A one-dimensional cluster ABCD with contact forces

The real line holds one particle A of mass 9, one particle B of mass 1, one particle C of mass 5 and one particle D of mass 1. H = Σpᵢ²/2mᵢ + Σgᵢⱼδ(xᵢ − xⱼ) over six pairs (ħ = 1), where g(AB) = −2, g(AC) = 0, g(AD) = −1, g(BC) = −3, g(BD) = −2 and g(CD) = −1. Is ABCD stable, and where is the bottom E of its spectrum?

Decimal bounds, including those on the margin of stability, are rounded outwards (lower ones down, upper ones up). Percentages come from the printed bounds.

A pair of reduced mass μ has the cusp exp(−κ|x|), with κ = −μg: κ(AB) = 2 × 9/10 = 9/5, κ(AC) = 0 × 45/14 = 0, κ(AD) = 1 × 9/10 = 9/10, κ(BC) = 3 × 5/6 = 5/2, κ(BD) = 2 × 1/2 = 1 and κ(CD) = 1 × 5/6 = 5/6. So AB is bound at −½ × 9/5 × 2 = −9/5, AD is bound at −½ × 9/10 × 1 = −9/20, BC is bound at −½ × 5/2 × 3 = −15/4, BD is bound at −½ × 1 × 2 = −1 and CD is bound at −½ × 5/6 × 1 = −5/12.

Hall–Post: the internal kinetic energy is the sum of the pairs' relative ones with weights (mᵢ + mⱼ)/16, and each weight divides that pair's energy. That gives E ≥ −(9/5)/(5/8) − (9/20)/(5/8) − (15/4)/(3/8) − 1/(1/8) − (5/12)/(3/8) = −1022/45 ≥ −22.7112.

Barta: E is at least the least Hψ/ψ of any positive ψ. The product ψ of the six cusps cancels every δ, and decays in each gap at the rate a = Σκ of the pairs spanning it. With vᵢ = −∂ᵢ ln ψ/mᵢ, the twelve orderings up to reflection have
ordering | a | v | Hψ/ψ = −Σ½mv² | probability, rounded to sum to 1
ABCD | 27/10, 22/5, 41/15 | −3/10, −17/10, 1/3, 41/15 | −1759/300 | 0.1256
ABDC | 27/10, 22/5, 10/3 | −3/10, −17/10, 16/15, 2/3 | −353/100 | 0.1030
ACBD | 27/10, 181/30, 41/15 | −3/10, −2/3, 33/10, 41/15 | −3209/300 | 0.0916
ACDB | 27/10, 181/30, 53/10 | −3/10, −2/3, 11/15, 53/10 | −1583/100 | 0.0472
ADBC | 27/10, 109/30, 10/3 | −3/10, −14/15, 3/10, 2/3 | −599/300 | 0.1247
ADCB | 27/10, 109/30, 53/10 | −3/10, −14/15, −1/3, 53/10 | −4549/300 | 0.0784
BACD | 53/10, 22/5, 41/15 | −53/10, 1/10, 1/3, 41/15 | −5431/300 | 0.0640
BADC | 53/10, 22/5, 10/3 | −53/10, 1/10, 16/15, 2/3 | −1577/100 | 0.0524
BCAD | 53/10, 109/30, 41/15 | −53/10, 1/3, 1/10, 41/15 | −5431/300 | 0.0775
BDAC | 53/10, 181/30, 10/3 | −53/10, −11/15, 3/10, 2/3 | −1583/100 | 0.0382
CABD | 10/3, 181/30, 41/15 | −2/3, −3/10, 33/10, 41/15 | −3209/300 | 0.0742
CBAD | 10/3, 109/30, 41/15 | −2/3, −3/10, 1/10, 41/15 | −1481/300 | 0.1232
The least value, in BACD and BCAD, proves E ≥ −5431/300 ≥ −18.1034. The probabilities go as 1/Πa, and averaging with their unrounded values gives E ≤ −9.6602.

The v need not be a gradient. Squaring ∂ᵢ + mᵢvᵢ proves E ≥ −max Σ½mv² whenever the separation speeds of two neighbours, before and after their exchange, add up to at least −2g: 4 for AB, 0 for AC, 2 for AD, 6 for BC, 4 for BD and 2 for CD. The optimum rounds to this, with v reversed and negated in mirror images.
ordering | v | Σ½mv²
ABCD | −0.82, −1.14, 1.07, 3.2 | 11.65785
ABDC | −0.93, −0.97, 1.67, 1.54 | 11.68595
ACBD | −0.34, −0.64, 3.15, 3.19 | 11.5935
ACDB | −0.28, −0.52, 0.6, 4.56 | 11.6056
ADBC | −0.82, −1.36, 0, 1.76 | 11.6946
ADCB | −0.55, −0.66, 0.22, 4.46 | 11.64585
BACD | −4.23, 0.09, 0.23, 2.24 | 11.62395
BADC | −4.2, −0.16, 0.95, 0.94 | 11.59545
BCAD | −4.24, 0.24, 0.1, 2.21 | 11.61985
BDAC | −4.56, −0.61, 0.28, 0.52 | 11.61165
CABD | −0.65, −0.35, 3.14, 3.19 | 11.62535
CBAD | −1.52, 0, 0.51, 3.05 | 11.5977
In BCAD, for instance, BC has 4.48 + 1.52 = 6 with CBAD, CA has −0.14 + 0.14 = 0 with BACD and AD has 2.11 − 0.11 = 2 with BCDA. Hence E ≥ −11.6946.

For an upper bound, let the rate in a gap depend freely on the two groups that it separates: a = 4.6 for A–BCD, 4.6 for B–ACD, 5.1 for C–ABD, 2.8 for D–ABC, 5.9 for AB–CD, 5.9 for AC–BD and 5.2 for AD–BC.
ordering | probability, rounded to sum to 1 | v | Σ½mv² | contacts Σga
ABCD | 0.1039 | −23/45, −1.3, 0.62, 2.8 | 6.902 | −9.2 − 17.7 − 2.8 = −29.7
ABDC | 0.0570 | −23/45, −1.3, 0.8, 1.02 | 4.942 | −9.2 − 11.8 − 5.1 = −26.1
ACBD | 0.1039 | −23/45, −0.26, 3.1, 2.8 | 10.07 | −17.7 − 5.6 = −23.3
ACDB | 0.0632 | −23/45, −0.26, 1.3, 4.6 | 12.77 | −5.9 − 9.2 = −15.1
ADBC | 0.0647 | −23/45, −0.6, 0.1, 1.02 | 3.962 | −4.6 − 10.4 − 15.3 = −30.3
ADCB | 0.0717 | −23/45, −0.6, 0.12, 4.6 | 11.97 | −4.6 − 5.2 − 13.8 = −23.6
BACD | 0.1039 | −4.6, −13/90, 0.62, 2.8 | 15.55 | −9.2 − 2.8 = −12
BADC | 0.0570 | −4.6, −13/90, 0.8, 1.02 | 13.59 | −9.2 − 5.9 − 5.1 = −20.2
BCAD | 0.1178 | −4.6, −0.12, 4/15, 2.8 | 14.86 | −13.8 − 2.8 = −16.6
BDAC | 0.0570 | −4.6, −1.3, 4/45, 1.02 | 14.06 | −9.2 − 5.9 = −15.1
CABD | 0.0936 | −1.02, −4/45, 3.1, 2.8 | 11.36 | −11.8 − 5.6 = −17.4
CBAD | 0.1063 | −1.02, −0.1, 4/15, 2.8 | 6.846 | −15.3 − 10.4 − 2.8 = −28.5
The unrounded entries give E ≤ −10.7722, and sums of 3, 8 and 24 such functions give −10.9256, −10.9815 and −11.0162 (0.65 s).

Against E ≤ −11.0162, relative gaps are 106% for Hall–Post, 64% for Barta and 5.5% for the unrounded v, whose bound is −11.6226 (20 ms). Uncertified, the optimum's multipliers (and the trial state) give probability 0.151 (0.127) to BCAD, 0.136 (0.112) to BACD and 0.084 (0.103) to CBAD, the trial state's three likeliest orderings, while ⟨δ⟩ is 2.98 (2.67) for AB, 1.95 (2.55) for AC, 1.91 (1.93) for AD, 3.22 (3.05) for BC, 1.92 (1.83) for BD and 1.87 (1.92) for CD.

The same bound on the fragments gives thresholds of at least −7.2436 for D + ABC, at least −6.3970 for A + BCD, at least −4.3088 for C + ABD, −21/5 for AD + BC, −133/60 for AB + CD, at least −1.1553 for B + ACD and −1 for AC + BD. So ABCD is stable, by at least 3.7726, or about 34% of |E|.